Bose–Hubbard model on the hexagonal close-packed lattice at fixed chemical potential: moment bootstrap

Each site of the infinite hexagonal close-packed lattice holds any number of bosons, n = b†b. A site has 6 in-plane bonds and 6 interlayer bonds.
H = −Σ_in-plane (b_i†b_j + h.c.) − ¼ Σ_interlayer (b_i†b_j + h.c.) + 6 Σ n_i(n_i − 1) − 6 Σ n_i.
Bound e, the lowest energy per site over all particle numbers.

Bounds and proved ranges are rounded outwards (lower ends down, upper ends up). Gaps come from the rounded bounds.

For a first lower bound, dropping (b_i − b_j)†(b_i − b_j) ≥ 0 from every bond leaves 6n(n − 1) − (27/2)n on each site. For n = 0, 1, 2, … this convex function starts 0, −27/2, −15, −9/2, 18, so e ≥ −15.

Trial states give the upper bounds −10.510 from a mean-field product with ⟨n⟩ = 1.42 and |⟨b⟩| = 1.10; −10.546 from a product of clusters of 4 sites.

The bootstrap works with the moments of a large periodic lattice's ground state, which stays a ground state when averaged over the space group, complex conjugation and the global phase. Let 1 be a neighbour of site 0 across an in-plane bond and 2 be a neighbour across an interlayer bond, and average over the choices. Then
e = −6⟨n⟩ + 6⟨b†²b²⟩ − 6⟨b₀†b₁⟩ − (3/2)⟨b₀†b₂⟩.
Minimizing this under constraints that the ground state obeys gives a lower bound. For any operators O, the matrix ⟨O†O′⟩ is positive (positivity), and ⟨[H, O]⟩ = 0 (stationarity). As no O can lower the energy, the matrix G(O, O′) = ½⟨O†[H, O′] + O′†[H, O]⟩ is positive too (stability). For example,
G(b, b) = 6⟨n⟩ − 12⟨b†²b²⟩ + 6⟨b₀†b₁⟩ + (3/2)⟨b₀†b₂⟩
G(b†, b†) = −6 + 18⟨n⟩ + 12⟨b†²b²⟩ − 6⟨b₀†b₁⟩ − (3/2)⟨b₀†b₂⟩
G(n, n) = 6⟨b₀†b₁⟩ + (3/2)⟨b₀†b₂⟩
G(b², b²) = −24⟨b†³b³⟩ + 12⟨b₀†²b₀b₁⟩ + 3⟨b₀†²b₀b₂⟩
G(b†b², b†b²) = −6⟨b†²b²⟩ − 30⟨b†³b³⟩ − 12⟨b†⁴b⁴⟩ + 12⟨b₀†²b₀b₁⟩ + 3⟨b₀†²b₀b₂⟩ + 6⟨b₀†³b₀²b₁⟩ + (3/2)⟨b₀†³b₀²b₂⟩
G(b†², b†²) = 144⟨n⟩ + 144⟨b†²b²⟩ + 24⟨b†³b³⟩ − 24⟨b₀†b₁⟩ − 6⟨b₀†b₂⟩ − 12⟨b₀†²b₀b₁⟩ − 3⟨b₀†²b₀b₂⟩
G(b, b†b²) = −6⟨b†²b²⟩ − 12⟨b†³b³⟩ + 6⟨b₀†²b₀b₁⟩ + (3/2)⟨b₀†²b₀b₂⟩

The first rung is positivity for the operators 1, b₀², b₀³, and b, b† and n on site 0 and its 12 neighbours. Later rungs add stationarity and stability, which grow with the moments in use, and these groups of operators with their adjoints (not counting any that the first rung has):
hops (24 operators): b_i†b_j, n_j on bonds at site 0
cubics (122 operators): b_i, n_i b_i, n_i b_j, b_i†b_j² on the hops' bonds
pairs (49 operators): b_i², b_i b_j there
quartics (73 operators): b_i†²b_i², b_i†²b_i b_j, n_i n_j there
integers: ⟨O†(n₀ − m)(n₀ − m − 1)O′⟩ is positive, for m = 0…3 and O of degree 2 or less
Each dual certificate is checked in interval arithmetic. Its residual is controlled by a priori bounds ⟨b†ᵏbᵏ⟩ ≤ 2.2, 2.4, 2.1, 2.4, … for k = 1, 2, …, which follow from G(bᵏ, bᵏ) ≥ 0.

Each row keeps the earlier constraints. Where there was a choice, the first column shows the gap that each candidate would leave, and the best was taken. Gaps to −10.546 are relative to the size of the best trial state's hopping energy, which is 9.04.
gap if added | added | moments | largest matrix | e ≥ | gap | seconds (other candidates excluded)
– | first rung | 19 | 14 | −15.844 | 59% | 0.03
– | stationarity and stability | 38 | 14 | −15.844 | 59% | 0.06
hops 9.6%, cubics 12%, pairs 59%, quartics 36%, integers 55%* | hops | 385 | 38 | −11.410 | 9.6% | 0.6
cubics 5.5%, pairs 6.2%, quartics 4.0%, integers 9.6% | quartics | 1045 | 111 | −10.909 | 4.0% | 4
cubics 3.4%, pairs 4.0%, integers 3.8% | cubics | 3135 | 111 | −10.849 | 3.4% | 44
pairs 3.3%, integers 3.3% | integers | 3135 | 111 | −10.847 | 3.3% | 60
– | pairs | 3135 | 111 | −10.846 | 3.3% | 50
The last rung has 138 stationarity equations. Its gap is 6.5% without stability, 5.5%* without quartics, 4.9% without hops, 3.8% without cubics and still 3.3% without any one of integers, stationarity or pairs. An asterisk means that the solver stalled short of the optimum, and the entry is the best that was certified with those constraints or some of them.

Some optimal moments of the first and last rungs follow. They are uncertified, and quantities at an optimum use their unrounded values. Extremizing a moment on the last rung, with the energy held below the best trial state's, proves a range for it. A dash marks a first-rung moment that isn't in e, or a range that wasn't calculated.
moment | first rung | last rung | proved range
⟨n⟩ | 1.62 | 1.43 | 1.32 to 1.51
⟨b†²b²⟩ | 1.02 | 1.16 | 0.92 to 1.32
⟨b₀†b₁⟩ | 1.62 | 1.23 | 1.09 to 1.31
⟨b₀†b₂⟩ | 1.625 | 1.202 | –
⟨n₀n₁⟩ | – | 1.997 | –
⟨b†³b³⟩ | – | 0.458 | –
At the last optimum, G(b, b†b²)² ≤ G(b, b) G(b†b², b†b²) reads 2.31² ≤ 3.87 × 3.53. The density is strictly between 1 and 2, which excludes a Mott insulator of integer filling. In all, −10.846 ≤ e ≤ −10.546. Fitted to the last rung's moments, the operator A ≈ b₀ + 0.7n₀b₀ − 0.18 Σ_in-plane b_j + 0.0005 Σ_interlayer b_j + 0.029n₀ Σ_in-plane b_j + 0.0019n₀ Σ_interlayer b_j − 0.1 Σ_in-plane n_j b_j − 0.043 Σ_interlayer n_j b_j has ⟨A†A⟩ = 0.00038 before rounding, against 1.4 for its first term alone, so its square is a nearly tight constraint.

With stationarity, stability, hops, quartics and cubics added, at other chemical potentials:
coefficient of Σ n | e ≥ | trial state's e | ⟨n⟩
0 | −3.84 | −3.60 | 0.77 to 0.99
−3 | −6.95 | −6.67 | 1.05 to 1.25
−9 | −15.55 | −15.20 | 1.58 to 1.78
−12 | −21.03 | −20.66 | 1.85 to 2.03